Torsional levels of fluoro(methoxy)methane

Let φ be the F–C–O–C dihedral angle of fluoro(methoxy)methane (SMILES COCF). In cm⁻¹, on 2π-periodic functions,

H = −(d/dφ)F(d/dφ) + V, F = 2.27 + 0.45 cos φ + 0.28 cos 2φ + 0.11 cos 3φ,
V = 1134 − 104 cos φ + 779 cos 2φ + 583 cos 3φ + 24 cos 4φ.

V was fitted to MP2/def2-TZVPP energies along a relaxed scan (rms error 7 cm⁻¹), and F to the inverse reduced moment of inertia; the rounded numbers define H. Let E₀ < E₁ < … be the levels whose states are even in φ. Bound the ground level E₀ and the spacings above it, and find what they prove about the shape of fluoro(methoxy)methane. All claims are about this model, not about experiment.

Bounds, including derived ones, the tabulated min U and any figure marked "at least" or "at most", are rounded outwards (lower ones down, upper ones up). Percentages come from the printed numbers.

Between 0° and 180°, V peaks at 0° (2416.0) and 143° (1620.4). The well at 69° has V = 0.648 and V″ = 6949.34, so its harmonic quantum is √(2·2.12005·6949.34) = 171.656 and its harmonic ground level 86.476. The well at 180° has V = 1458.000 and V″ = 1643.00, so its harmonic quantum is √(2·1.99000·1643.00) = 80.865 and its harmonic ground level 1498.433.

For any S(φ), Barta's inequality with exp S gives E₀ ≥ min U, where U = V − (FS′)′ − FS′². A cosine series S makes U a polynomial in cos φ, whose minimum is checked by Sturm's theorem.

S = 12.18 cos φ − 8.7 cos 2φ gives U ≈ 668.4 + 327.7 cos φ + 842.2 cos 2φ + 150.9 cos 3φ + 334.9 cos 4φ + 3.7 cos 5φ + 9.5 cos 6φ + 8.3 cos 7φ, with the minima 65.1 at 69° and 70.4 at 120°.

S = 6.547 cos φ − 7.087 cos 2φ − 2.057 cos 3φ gives a U with the minima 84.88 at 64°, 84.87 at 77° and 1425 at 180°.

S = 10.8421 cos φ − 10.224 cos 2φ − 0.82 cos 3φ − 0.4694 cos 4φ gives a U with the minima 85.471 at 63°, 85.472 at 76° and 85.473 at 119°.

cosines in S | best min U found | distance to the upper bound 85.931397, relative to the zero-point energy 85.3 | time
1 | 0.6 | 100% | 60 ms
2 | 65.0 | 25% | 100 ms
3 | 84.8 | 1.3% | 100 ms
4 | 85.47 | 0.54% | 200 ms
6 | 85.889 | 0.050% | 400 ms
8 | 85.9276 | 0.0045% | 800 ms
12 | 85.931329 | 8.0×10⁻⁵% | 1.2 s

Excited levels need another argument. Keep cos mφ for m ≤ M. Within the omitted waves H ≥ 1.98m², and only the first 4 of them couple back, so a finite matrix bounds every level from below. That floor passes E₁₀ only from m ≈ √(1496/1.98) = 27.5. The upper ends are Ritz values, and the results after this table use M = 48. Rows that would repeat the one above are left out.

M | E₀ | E₁₀ | time
12 | [−1, 91] | [641, 1746] | 10 ms
18 | [85.86, 85.97] | [1047, 1618] | 10 ms
24 | [85.93109, 85.93161] | [1369, 1497] | 20 ms
30 | [85.931395, 85.931397] | [1454, 1497] | 30 ms
36 | [85.931396, 85.931397] | [1496.114173, 1496.114177] | 40 ms
42 | [85.931396, 85.931397] | [1496.114174, 1496.114175] | 40 ms

In this table Barta's bound with 4 cosines is passed at M = 18. The lowest harmonic level, 86.476, is too high by at least 0.54.

With E₁ in [253.5424, 253.5425], the spacing E₁ − E₀ is 167.61 to 167.62. The same truncation works in the other sector, where the bounds are subtracted before rounding. Among sin mφ, the lowest level is at most 6×10⁻⁹ above E₀. E₀ is about 1534.5 below the lowest peak, at 143°.

Which levels belong to the well at 180°? A Ritz vector's residual, over the certified distance to the neighbouring levels, bounds the error in any probability (Davis–Kahan), here by 2×10⁻⁵. The weights from 143° to 180°, with its symmetric images, are:

level | energy | weight
E₀ | [85.931396, 85.931397] | ≤ 0.001
E₁ | [253.5424, 253.5425] | ≤ 0.001
E₂ | [416.9522, 416.9523] | ≤ 0.001
E₇ | [1159.7362, 1159.7363] | ≤ 0.001
E₈ | [1289.8236, 1289.8237] | ≤ 0.001
E₉ | [1411.4310, 1411.4311] | ≤ 0.001
E₁₀ | [1496.114174, 1496.114175] | ≥ 0.999

The omitted levels, E₃ to E₆, have weights of at most 0.001. So E₁₀ is the first of these levels to lie mostly in that range, and it is below the well's rim, 1620.4. That conformer of fluoro(methoxy)methane is 1410.1 to 1410.2 cm⁻¹ above the ground level. Against the well at 69°, the minima alone would say 1457.35, and the harmonic levels 1411.96.

Gaps and ratios use the printed bounds unless stated. Intermediate decimals and uncertified values are each rounded from full precision, but the harmonic levels and the differences between wells use the printed ones.